Confining the equilibrium size of ³Ag in two electrons on four charges 1/2 (60° rhombus)

Two electrons move in the continuum around fixed point charges: X(1), X(2), X(3) and X(4) go round a rhombus of side R, whose angle at X(1) is 60°. In atomic units Ĥ = h₁ + h₂ + 1/r₁₂ + C/R, with h = −∇²/2 − (1/2)/r_X(1) − (1/2)/r_X(2) − (1/2)/r_X(3) − (1/2)/r_X(4). Here C/R is the centres' exact repulsion, so C is 5·(1/4)/1 + (1/4)/1.732 ≈ 1.394. The point group is D2h, with X(1) at (0.87, 0, 0)R, X(2) at (0, 0.50, 0)R, X(3) at (−0.87, 0, 0)R and X(4) at (0, −0.50, 0)R. E(R) is the lowest level in ³Ag (totally symmetric). Where is its minimum, with the shape held fixed?

Bounds are rounded outwards (lower ones down, upper ones up), C is rounded down in the bound for small R, and each chord's constant term comes from its rounded slope. Gaps and percentages come from the printed numbers, and the gaps are rounded up.

At each size, h is replaced by certified lower bounds on its levels, and 1/r₁₂ by the smaller (Q r₁₂ Q)⁻¹ on a set Q of orbital pairs. That is Bazley's lower bound on E, and it also gives a ρ below the next level. A normalized ψ of K correlated Gaussians gives the upper bound λ, with residual r = (Ĥ − λ)ψ. For a shift c that makes Ĥ + c positive, (Ĥ − E)(Ĥ − ρ)/(Ĥ + c) ≥ 0. This weighted form of Temple's inequality puts E within the gap μ(ρ + c)/(ρ − λ) of λ, for a certified μ ≥ ⟨r|(Ĥ + c)⁻¹|r⟩, rounded up far enough to cover the rounding of λ. An uncertified scan with a small basis locates the well and guides the choice of sizes. At R = 5.25, where ρ = −0.289 and c = 1.015:

K | λ | weighted gap
8 | −0.3173 | 0.00506·0.726/0.0283 ≤ 0.1299
16 | −0.3193 | 0.00151·0.726/0.0303 ≤ 0.0362
32 | −0.31994 | 0.000351·0.726/0.03094 ≤ 0.00824
64 | −0.32007 | 4.74×10⁻⁵·0.726/0.03107 ≤ 0.00111
128 | −0.320090 | 6.38×10⁻⁶·0.726/0.031090 ≤ 0.000149
256 | −0.3200922 | 8.88×10⁻⁷·0.726/0.0310922 ≤ 0.0000208

The well's lowest upper bound is U = −0.3200922, at R = 5.25. Other sizes, each with its own c, can do with fewer Gaussians where they lie well above that:

R | Bazley | ρ | K | λ | weighted gap | best lower bound L | seconds
0.8 | 0.2296 | 0.275 | 8 | 0.2314 | 0.00189·3.033/0.0436 ≤ 0.1315 | 0.2296 | 23
1.9 | −0.2841 | −0.257 | 8 | −0.2820 | 0.00275·1.58/0.0250 ≤ 0.1738 | −0.2841 | 20
2.7 | −0.3175 | −0.298 | 128 | −0.316462 | 2.31×10⁻⁶·1.256/0.018462 ≤ 0.000158 | −0.316620 | 64
3.2 | −0.3191 | −0.300 | 128 | −0.317805 | 4.03×10⁻⁶·1.115/0.017805 ≤ 0.000253 | −0.318058 | 66
3.7 | −0.3185 | −0.314 | 256 | −0.317039 | 1.15×10⁻⁶·0.87/0.003039 ≤ 0.000330 | −0.317369 | 180
4.3 | −0.3209 | −0.305 | 256 | −0.3182184 | 1.56×10⁻⁶·0.791/0.0132184 ≤ 0.0000934 | −0.3183118 | 160
4.75 | −0.3222 | −0.297 | 256 | −0.3195162 | 1.15×10⁻⁶·0.75/0.0225162 ≤ 0.0000384 | −0.3195546 | 170
5.01 | −0.3227 | −0.293 | 256 | −0.3199574 | 1.21×10⁻⁶·0.749/0.0269574 ≤ 0.0000337 | −0.3199911 | 160
5.12 | −0.3229 | −0.291 | 256 | −0.3200525 | 1.04×10⁻⁶·0.737/0.0290525 ≤ 0.0000264 | −0.3200789 | 160
5.25 | −0.3228 | −0.289 | 256 | −0.3200922 | 8.88×10⁻⁷·0.726/0.0310922 ≤ 0.0000208 | −0.3201130 | 180
5.38 | −0.3225 | −0.287 | 256 | −0.3200540 | 9.88×10⁻⁷·0.734/0.0330540 ≤ 0.0000220 | −0.3200760 | 160
5.51 | −0.3230 | −0.285 | 256 | −0.3199403 | 9.87×10⁻⁷·0.722/0.0349403 ≤ 0.0000204 | −0.3199607 | 160
5.85 | −0.3225 | −0.280 | 256 | −0.3193128 | 9.56×10⁻⁷·0.722/0.0393128 ≤ 0.0000176 | −0.3193304 | 160
6.8 | −0.3177 | −0.268 | 64 | −0.315607 | 3.16×10⁻⁵·0.707/0.047607 ≤ 0.000470 | −0.316077 | 31
9.5 | −0.3015 | −0.239 | 16 | −0.29952 | 0.000588·0.755/0.06052 ≤ 0.00734 | −0.3015 | 20
16 | −0.2771 | −0.214 | 8 | −0.2749 | 0.00186·0.839/0.0609 ≤ 0.0257 | −0.2771 | 42
30 | −0.2687 | −0.270 | 8 | −0.2623 | no bound | −0.2687 | 26
60 | −0.2609 | −0.178 | 8 | −0.2557 | 0.00149·1.089/0.0777 ≤ 0.0209 | −0.2609 | 25

Scaling lengths by R turns R²Ĥ into a kinetic energy plus R times a fixed potential, so R²E is concave and lies above its chords. Between sizes a and b, R²(E − U) is therefore at least its own chord less |U|(R − a)(b − R). Give each size with L > U the reach w = R√((L − U)/|U|), rounded down. By Cauchy–Schwarz, E stays above U between two sizes whose reaches add up to more than the step between them:

R | L − U | w | w + next w, against the step
0.8 | 0.5496922 | 1.04 | 1.677 > 1.1
1.9 | 0.0359922 | 0.637 | 0.918 > 0.8
2.7 | 0.0034722 | 0.281 | 0.536 > 0.5
3.2 | 0.0020342 | 0.255 | 0.596 > 0.5
3.7 | 0.0027232 | 0.341 | 0.661 > 0.6
4.3 | 0.0017804 | 0.32 | 0.514 > 0.45
4.75 | 0.0005376 | 0.194 | 0.283 > 0.26
5.01 | 0.0001011 | 0.089 | 0.122 > 0.11
5.12 | 0.0000133 | 0.033 | —
5.25 | −0.0000208 | no reach | —
5.38 | 0.0000162 | 0.0382 | 0.1492 > 0.13
5.51 | 0.0001315 | 0.111 | 0.396 > 0.34
5.85 | 0.0007618 | 0.285 | 1.046 > 0.95
6.8 | 0.0040152 | 0.761 | 3.041 > 2.7
9.5 | 0.0185922 | 2.28 | 8.14 > 6.5
16 | 0.0429922 | 5.86 | 17.86 > 14
30 | 0.0513922 | 12 | 37.8 > 30
60 | 0.0591922 | 25.8 | —

For small R, uniting the centres and dropping the electrons' repulsion (1s 2s, charge 2) gives E ≥ −2.5 + 1.3943/R, which is at least −0.18 up to R = 0.6. Its reach there is 0.396, and 1.436 > 0.2 joins it to R = 0.8. For large R, the lowest level of h is above −0.1512 at R = 60 and never falls on stretching (Lieb and Simon), so from there on E ≥ −0.3024 > U. Over all R, then, E is lowest between R = 5.12 and 5.38 (±2.5%). The chords there, rounded down to R²E ≥ 8.6407379 − 3.3264481R and 8.9983422 − 3.3945632R, keep E above −0.320148 and −0.320144, so that minimum is in [−0.320148, −0.3200922]. The minimum is between 0.0700922 and 0.070148 below separated centres with one 1s electron on a charge 1/2 and one 1s electron on another charge 1/2 (−1/8 − 1/8 = −0.25), a depth known to ±0.040%. Other ways of breaking up, or of changing shape, may lie lower. Bazley's bounds alone first exceed U at R = 3.7 and 6.8, going outwards.